Bounds on the magnetization curve of the spin-1 Heisenberg antiferromagnet on a planar tiling (3.5.3.5; 3.5.4.5; 4.5.4.5), J = (1, 1, 1)

Spins 1 sit on an infinite planar tiling with the polygons (3.5.3.5; 3.5.4.5; 4.5.4.5) around its vertices. Its 2D cell has five sites (A1, A2, B1, B2, C), and B2(1,0) is B2 shifted by (1,0) cells. Each cell's ten bonds form three symmetry classes:
class 1, J₁ = 1: A1–B1, A1–B2(1,0), A2–B1, A2–B2 (making chains)
class 2, J₂ = 1: B1–B2, B1–B2(1,0) (making chains)
class 3, J₃ = 1: A1–C(0,−1), A1–C(1,−1), A2–C, A2–C(−1,0) (making one-dimensional strands)
H = Σ J Sᵢ·Sⱼ − h Σ Sᶻᵢ counts each bond once, with ħ = 1. Bound the ground-state energy per site e at every h ≥ 0, and the field h* at which all spins become polarized.

Decimal bounds and ranges are rounded outwards (lower ends down, upper ends up). Gaps come from the rounded bounds.

Let c₁, c₂, c₃ be the mean of ⟨S·S⟩ over each class, and m that of ⟨Sᶻ⟩, which by site letter is m = (2/5)m(A) + (2/5)m(B) + (1/5)m(C). Then e = (4/5)c₁ + (2/5)c₂ + (4/5)c₃ − hm. A piece with total spin T has Tᶻ ≤ T, so any rising line under its levels, plotted against T, is an operator inequality in Tᶻ. Averaged over the piece's symmetry copies, it holds for these means in any state. S₁, S₂, … are a piece's spins as listed, and a sum of spins shares its letter with its quantum number.

The bond A1–B1 has levels −2, −1, 1 at T = 0, 1, 2, so c₁ ≥ max[−2, m(A) + m(B) − 2, 2m(A) + 2m(B) − 3].
The bond B1–B2 likewise gives c₂ ≥ max[−2, 2m(B) − 2, 4m(B) − 3].
The bond A1–C(0,−1) likewise gives c₃ ≥ max[−2, m(A) + m(C) − 2, 2m(A) + 2m(C) − 3].
(a) On the triangle {A2, B1, B2}, T = S₁+S₂+S₃ gives S₁·S₂ + S₁·S₃ + S₂·S₃ = (1/2)T(T+1) − 3. Its lowest level for each T is −3, −2, 0, 3 at T = 0, 1, 2, 3, and Tᶻ averages to m(A) + 2m(B). So
  2c₁ + c₂ ≥ max[−3, m(A) + 2m(B) − 3, 2m(A) + 4m(B) − 4, 3m(A) + 6m(B) − 6].
(b) On the square {A1, A2(1,−1), C(0,−1), C(1,−1)} (opposite corners first), K = S₁+S₂, L = S₃+S₄ and T = K+L give K·L = (1/2)T(T+1) − (1/2)L(L+1) − (1/2)K(K+1). Its lowest level for each T is −6, −5, −3, 0, 4 at T = 0, 1, 2, 3, 4, and Tᶻ averages to 2m(A) + 2m(C). So
  4c₃ ≥ max[−6, 2m(A) + 2m(C) − 6, 4m(A) + 4m(C) − 7, 6m(A) + 6m(C) − 9, 8m(A) + 8m(C) − 12].
(c) On the four-arm star {C, A2, A1(0,1), A2(1,0), A1(−1,1)}, K = S₂+S₃+S₄+S₅ and T = S₁+K give S₁·K = (1/2)T(T+1) − (1/2)K(K+1) − 1. Its lowest level for each T is −2, −3, −4, −5, −1, 4 at T = 0, 1, 2, 3, 4, 5, and Tᶻ averages to 4m(A) + m(C). So
  4c₃ ≥ max[−5, 16m(A) + 4m(C) − 17, 20m(A) + 5m(C) − 21].

Minimizing e under these, with c₁ ≤ 1, c₂ ≤ 1, c₃ ≤ 1, |m(A)| ≤ 1, |m(B)| ≤ 1 and |m(C)| ≤ 1, gives a broken line:
h | optimal c₁, c₂, c₃ | optimal m(A), m(B), m(C) | e ≥
0 to 2 | −1/2, −2, −5/4 | 0, 0, 1/2 | −11/5 − (1/10)h
2 to 4 | −1/2, −1, −5/4 | 0, 1/2, 1/2 | −9/5 − (3/10)h
4 to 6 | 1/3, −2/3, −3/4 | 5/6, 7/12, 1/6 | −3/5 − (3/5)h
6 to 23/3 | 17/20, 1, 0 | 9/10, 1, 3/5 | 27/25 − (22/25)h
above 23/3 | 1, 1, 1 | 1, 1, 1 | 2 − h
As e is concave in h, and its slope is at least −1, only the corners need proof, each by a positive combination of the inequalities:
  h = 0: e = (2/5)(2c₁ + c₂) + (4/5)c₃ ≥ −6/5 − 1 = −11/5
  h = 2: e = (2/5)(2c₁ + c₂ − m(A) − 2m(B)) + (2/5)(2c₃ − m(A) − m(C)) ≥ −6/5 − 6/5 = −12/5
  h = 4: e = (2/5)(2c₁ + c₂ − 2m(A) − 4m(B)) + (4/5)(c₃ − m(A) − m(C)) ≥ −8/5 − 7/5 = −3
  h = 6: e = (2/5)(2c₁ + c₂ − 3m(A) − 6m(B)) + (2/5)(2c₃ − 3m(A) − 3m(C)) ≥ −12/5 − 9/5 = −21/5
  h = 23/3: e = (2/3)(−m(B)) + (32/45)(c₃ − 2m(A) − 2m(C)) + (2/5)(2c₁ + c₂ − 3m(A) − 6m(B)) + (1/45)(4c₃ − 20m(A) − 5m(C)) ≥ −2/3 − 32/15 − 12/5 − 7/15 = −17/3

Trial states give upper bounds. In the cone state the spins have azimuth 0° at A1, 0° at A2, 120° at B1, 240° at B2, 180° at C in every cell, and one polar angle θ. So e ≤ −(7/5) sin²θ + 2 cos²θ − h cos θ, which is least at cos θ = (5/34)h, up to 1.
State 1 has all spins up: c₁ = 1, c₂ = 1, c₃ = 1 and m = 1, so e ≤ 2 − h.

The pieces are added one at a time below. Gaps are relative to 1.400, the size of the trial energy at h = 0. The last column is what the inequalities allow once e is at most the trial energy, before that is rounded.
h | e ≥ from bonds | with (a) | with (b) | with (c) | e ≤ | gap | m over its saturated value
0 | −4.000 | −2.800 | −2.400 | −2.200 | −1.400 (cone) | 57% | ≤ 0.40
2 | −4.000 | −2.800 | −2.400 | −2.400 | −1.694 (cone) | 50% | ≤ 0.63
4 | −4.000 | −3.200 | −3.000 | −3.000 | −2.576 (cone) | 30% | 0.09 to 0.82
6 | −5.000 | −4.400 | −4.200 | −4.200 | −4.047 (cone) | 11% | 0.52 to 0.98

Above h = 23/3 the lower bound equals the polarized state's energy, so h* ≤ 23/3. The cone is lower than that state up to h = 34/5. Small tilts εu, with u = −5, −5, 2, 2, 6 on A1, A2, B1, B2, C, do better. As Σ(uᵢ − uⱼ)² is 196, 0 and 484 by class, they change a cell's energy by ε²/2 times hΣSᵢuᵢ² − ΣJSᵢSⱼ(uᵢ − uⱼ)² = 94h − 680, which is negative for h < 340/47. So 7.234 ≤ h* ≤ 7.667.